A contact force in a quadratic-plus-cubic potential

(a) A particle on the line has H = −d²/dx² − (1/2)δ(x) + V with V = 9|x|³ + 9x² (ħ²/2m = 1). Enclose its lowest energy E₀.
(b) As in (a), with H = −d²/dx² − 3δ(x) + V.

Bounds are rounded outwards (lower ones down, upper ones up). Gaps and percentages come from the rounded numbers as printed.

(a) The ground state is even, so work on x > 0. The energy is ∫(ψ′² + Vψ²) − (1/4)ψ(0)². Completing the square with any W gives ∫((ψ′ + Wψ)² + Uψ²), with U = V + W′ − W², plus a boundary term. The boundary term is (W(0) − 1/4)ψ(0)², so W(0) = 1/4 gives E₀ ≥ inf U.

For W = 1/4, U = 9x³ + 9x² − 1/16, and
  U + 1/8 = 9x³ + 9x² + 1/16 ≥ 0
so E₀ ≥ −1/8 > −0.13.

With W = 1/4 + ax, inf U is largest near a = 3.37. For W = 1/4 + 7x/2, U = 9x³ + 9x² + 7/2 − (49x²/4 + 7x/4 + 1/16), and
  U − 11/4 = 9x³ − 13x²/4 − 7x/4 + 11/16 = 9x(x − 1/3)² + (11/4)(x − 1/2)² ≥ 0
so E₀ ≥ 11/4 = 2.75.

Upper bound. In this form of the energy a trial state needs no condition at 0. Take ψ = (1 + 7x/2)φ with φ = e^(−7x/2), so that ψ′/φ = −49x/4. Averaging over the normalized φ², ⟨xⁿ⁺¹⟩/⟨xⁿ⟩ = (n + 1)/7, so ⟨x⟩ = 1/7, ⟨x²⟩ = 2/49, ⟨x³⟩ = 6/343, ⟨x⁴⟩ = 24/2401 and ⟨x⁵⟩ = 120/16807. Then
  norm = ⟨49x²/4 + 7x + 1⟩ = 1/2 + 1 + 1 = 5/2
  kinetic = ⟨2401x²/16⟩ = 49/8
  potential = ⟨441x⁵/4 + 693x⁴/4 + 72x³ + 9x²⟩ = 270/343 + 594/343 + 432/343 + 18/49 = 1422/343
Also ψ(0)²/∫φ² = 7, so E₀ ≤ (49/8 + 1422/343 − 7/4)/(5/2) = 23381/6860 < 3.41.

Take ψ = (1 + 4x + 15x²)φ with φ = e^(−5x), so that ψ′/φ = −75x² + 10x − 1. Averaging over the normalized φ², ⟨xⁿ⁺¹⟩/⟨xⁿ⟩ = (n + 1)/10, so ⟨x⟩ = 1/10, ⟨x²⟩ = 1/50, ⟨x³⟩ = 3/500, ⟨x⁴⟩ = 3/1250, ⟨x⁵⟩ = 3/2500, ⟨x⁶⟩ = 9/12500 and ⟨x⁷⟩ = 63/125000. Then
  norm = ⟨225x⁴ + 120x³ + 46x² + 8x + 1⟩ = 27/50 + 18/25 + 23/25 + 4/5 + 1 = 199/50
  kinetic = ⟨5625x⁴ − 1500x³ + 250x² − 20x + 1⟩ = 27/2 − 9 + 5 − 2 + 1 = 17/2
  potential = ⟨2025x⁷ + 3105x⁶ + 1494x⁵ + 486x⁴ + 81x³ + 9x²⟩ = 5103/5000 + 5589/2500 + 2241/1250 + 729/625 + 243/500 + 9/50 = 34407/5000
Also ψ(0)²/∫φ² = 10, so E₀ ≤ (17/2 + 34407/5000 − 5/2)/(199/50) = 64407/19900 < 3.24.

So 2.75 ≤ E₀ ≤ 3.24, a gap of 15% of the height above the sum of min V and the bare contact level (3.23). Numerically (uncertified) E₀ ≈ 3.168. On the same scale the lower bounds −0.13 and 2.75 miss it by 102% and 13%, and the upper bounds 3.41 and 3.24 by 7.5% and 2.2%.

(b) The energy is ∫(ψ′² + Vψ²) − (3/2)ψ(0)². The boundary term is (W(0) − 3/2)ψ(0)², so W(0) = 3/2 gives E₀ ≥ inf U.

For W = 3/2, U = 9x³ + 9x² − 9/4, and
  U + 9/4 = 9x³ + 9x² ≥ 0
so E₀ ≥ −9/4 = −2.25.

With W = 3/2 + ax, inf U is largest near a = 1.67. For W = 3/2 + 2x, U = 9x³ + 9x² + 2 − (4x² + 6x + 9/4), and
  U + 11/8 = 9x³ + 5x² − 6x + 9/8 = (x − 1/3)²(9x + 9) + 2(x − 1/4)² ≥ 0
so E₀ ≥ −11/8 > −1.38.

Upper bound. Take ψ = (1 + 8x/3)φ with φ = e^(−4x), so that ψ′/φ = −32x/3 − 4/3. Averaging over the normalized φ², ⟨xⁿ⁺¹⟩/⟨xⁿ⟩ = (n + 1)/8, so ⟨x⟩ = 1/8, ⟨x²⟩ = 1/32, ⟨x³⟩ = 3/256, ⟨x⁴⟩ = 3/512 and ⟨x⁵⟩ = 15/4096. Then
  norm = ⟨64x²/9 + 16x/3 + 1⟩ = 2/9 + 2/3 + 1 = 17/9
  kinetic = ⟨1024x²/9 + 256x/9 + 16/9⟩ = 32/9 + 32/9 + 16/9 = 80/9
  potential = ⟨64x⁵ + 112x⁴ + 57x³ + 9x²⟩ = 15/64 + 21/32 + 171/256 + 9/32 = 471/256
Also ψ(0)²/∫φ² = 8, so E₀ ≤ (80/9 + 471/256 − 12)/(17/9) = −2929/4352 < −0.67.

So −1.38 ≤ E₀ ≤ −0.67, a gap of 48% of the height above the sum of min V and the bare contact level (1.48). Numerically (uncertified) E₀ ≈ −0.773. On the same scale the lower bounds −2.25 and −1.38 miss it by 100% and 41%, and the upper by 7.0%.